¹⁰⁷Zr in the d5/2–s1/2–d3/2–g7/2 shell model with pairing and quadrupole forces

¹⁰⁷Zr is modelled as 17 neutrons outside an inert ⁹⁰Zr core, in the finite basis of the orbits 1d5/2, 2s1/2, 1d3/2 and 0g7/2 at ε = 0, 1.2, 2 and 2.2 MeV. They interact only through pairing of time-reversed states, with G = 0.2 MeV (so that a J = 0 pair in one orbit gains (j + ½)G), and the force −0.04 MeV·(r₁r₂/b²)² P₂(cos θ₁₂) between distinct nucleons, for oscillator orbitals of length b. Bound the ground-state energy E, the lowest of 145 levels.

Bounds are rounded outwards (lower ones down, upper ones up). Gaps come from the printed numbers.

Some diagonal elements of the interaction V, in MeV:
s1/2–s1/2, J = 0: −0.20
s1/2–d3/2, J = 1, 2: 0.22, 0.04
s1/2–g7/2, J = 3, 4: 0, 0
d3/2–d3/2, J = 0, 2: −0.64, 0.15
d3/2–g7/2, J = 2…5: −0.18, 0.08, 0.07, 0.10
g7/2–g7/2, J = 0, 2, 4, 6: −1.09, −0.13, 0.10, 0.10
Between J = 0 pairs in d5/2, s1/2, d3/2, g7/2, V ≈ [−0.88, −0.73, −0.57, −0.72; −0.73, −0.20, −0.60, −0.40; −0.57, −0.60, −0.64, −0.83; −0.72, −0.40, −0.83, −1.09].

Average over all determinants of (d5/2)⁶ (s1/2)² (d3/2)⁴ (g7/2)⁵. Pair counts times means of the unrounded V are 15·0.0153 for d5/2–d5/2, 12·0.1120 for d5/2–s1/2, 24·0.0173 for d5/2–d3/2, 30·0.0034 for d5/2–g7/2, 1·(−0.2000) for s1/2–s1/2, 8·0.1120 for s1/2–d3/2, 6·0.0140 for d3/2–d3/2, 20·0.0463 for d3/2–g7/2 and 10·0.0126 for g7/2–g7/2, with a mean of 0 for the other 10 pairs. With Σε = 21.4, this centroid gives E ≤ 25.33.

H is the sum over 136 pairs of V + (ε₁ + ε₂)/16, whose lowest eigenvalues are at least −2.528 (J = 0), −0.491 (J = 2), −0.283 (J = 4), −0.263 (J = 0) and −0.233 (J = 1). So E ≥ 136·(−2.528) ≥ −343.81. By Sasaki's bound one pair state holds at most (17 − 1)/2 = 8 pairs, so filling the multiplets gives E ≥ 8·(−2.528) + 40·(−0.491) + 72·(−0.283) + 8·(−0.263) + 8·(−0.233) ≥ −64.21.

Minimizing ⟨H⟩ over two-body density matrices that obey necessary conditions gives a lower bound. Coupled to good angular momentum, the matrix has 94 entries. D, Q and G require ⟨O†O⟩ ≥ 0 for O = aa, a†a† and a†a, and T1 and T2 require ⟨O†O + OO†⟩ ≥ 0 for a†a†a† and a†a†a, in blocks labelled by the rank of O. Where a row's optimum clearly violates a block not yet imposed, one is named.
conditions | blocks, largest size | E ≥ | gap | violated eigenvalue | time
D | 7, 8 | −343.77 | 17476% | G(1): −18 | 20 ms
DQ | 14, 8 | 18.14 | 242% | G(1): −0.28 | 30 ms
DG | 15, 13 | 20.31 | 139% | Q(2): −0.28 | 70 ms
DQG | 22, 13 | 21.97 | 60% | T2(5/2): −0.0072 | 80 ms
+T1 | 31, 28 | 21.97 | 60% | T2(5/2): −0.0072 | 0.2 s
+T2 | 41, 89 | 22.04 | 57% | – | 2 s
From above, Hartree–Fock (0.1 s) gives 24.20 and diagonalization (145 states, 40 ms) gives 23.23. So 22.04 ≤ E ≤ 23.23 MeV, with the lower bound from the +T2 row, whose own certificate isn't printed. Gaps to that upper bound are shares of 2.10 MeV, the trial state's gain below the centroid.

In the trial state, the DQG certificate's squares make up its gap of 1.26 MeV (G 92%, Q 8%). Of its 8 G blocks, these matter most. Listed, from unrounded values, are the lowest eigenvalue at the DQ optimum, the MeV lost if the block is dropped, its squares' value in the trial state, and the main transitions in its leading square.
block | eigenvalue | loss | value | transitions
(3) | −0.28 | 0.085 | 0.38 | 41% s1/2→d5/2, 24% d3/2→d5/2, 17% g7/2→d5/2
(1) | −0.28 | 0.071 | 0.42 | 47% d5/2→d5/2, 28% g7/2→g7/2, 15% g7/2→d5/2
(5) | −0.21 | 0.0063 | 0.18 | 43% d3/2→g7/2, 25% g7/2→d3/2, 17% g7/2→g7/2
(2) | −0.21 | 0.0060 | 0.10 | 21% d3/2→g7/2, 19% d3/2→s1/2, 17% d3/2→d5/2

The orbits' occupations (uncertified), and the number of pairs in the fullest J = 0 state, with I the total spin:
optimum | d5/2 | s1/2 | d3/2 | g7/2 | pairs | ⟨I²⟩
DQ | 5.74 | 1.67 | 2.88 | 6.71 | 3.62 | −27.1
DQG | 5.87 | 1.74 | 2.84 | 6.55 | 1.97 | 0.0
+T1 | 5.87 | 1.74 | 2.84 | 6.55 | 1.97 | 0.0
+T2 | 5.88 | 1.75 | 2.79 | 6.58 | 1.95 | 0.007
Hartree–Fock | 5.98 | 1.90 | 2.37 | 6.75 | 0.99 | 12.2
diagonalization | 5.93 | 1.80 | 2.92 | 6.35 | 1.47 | 15.8
The +T2 optimum is still no state, as an odd number of nucleons has ⟨I²⟩ ≥ 3/4.

The lowest level of each of these spins, with the same H, has these two lower bounds and upper bound:
I | DQG | +T2 | E ≤
1/2 | 21.99 | 22.06 | 23.56
3/2 | 22.06 | 22.17 | 23.27
5/2 | 22.19 | 22.38 | 24.28
7/2 | 22.42 | 22.69 | 23.23
9/2 | 22.77 | 23.11 | 24.65
11/2 | 23.24 | 23.65 | 24.77
13/2 | 23.88 | 24.31 | 25.24
These figures can't order I = 1/2, 3/2, 5/2 or 9/2 against I = 7/2. Above the I = 7/2 level, I = 11/2 lies at 0.42 to 2.08 and I = 13/2 lies at 1.08 to 2.55 MeV.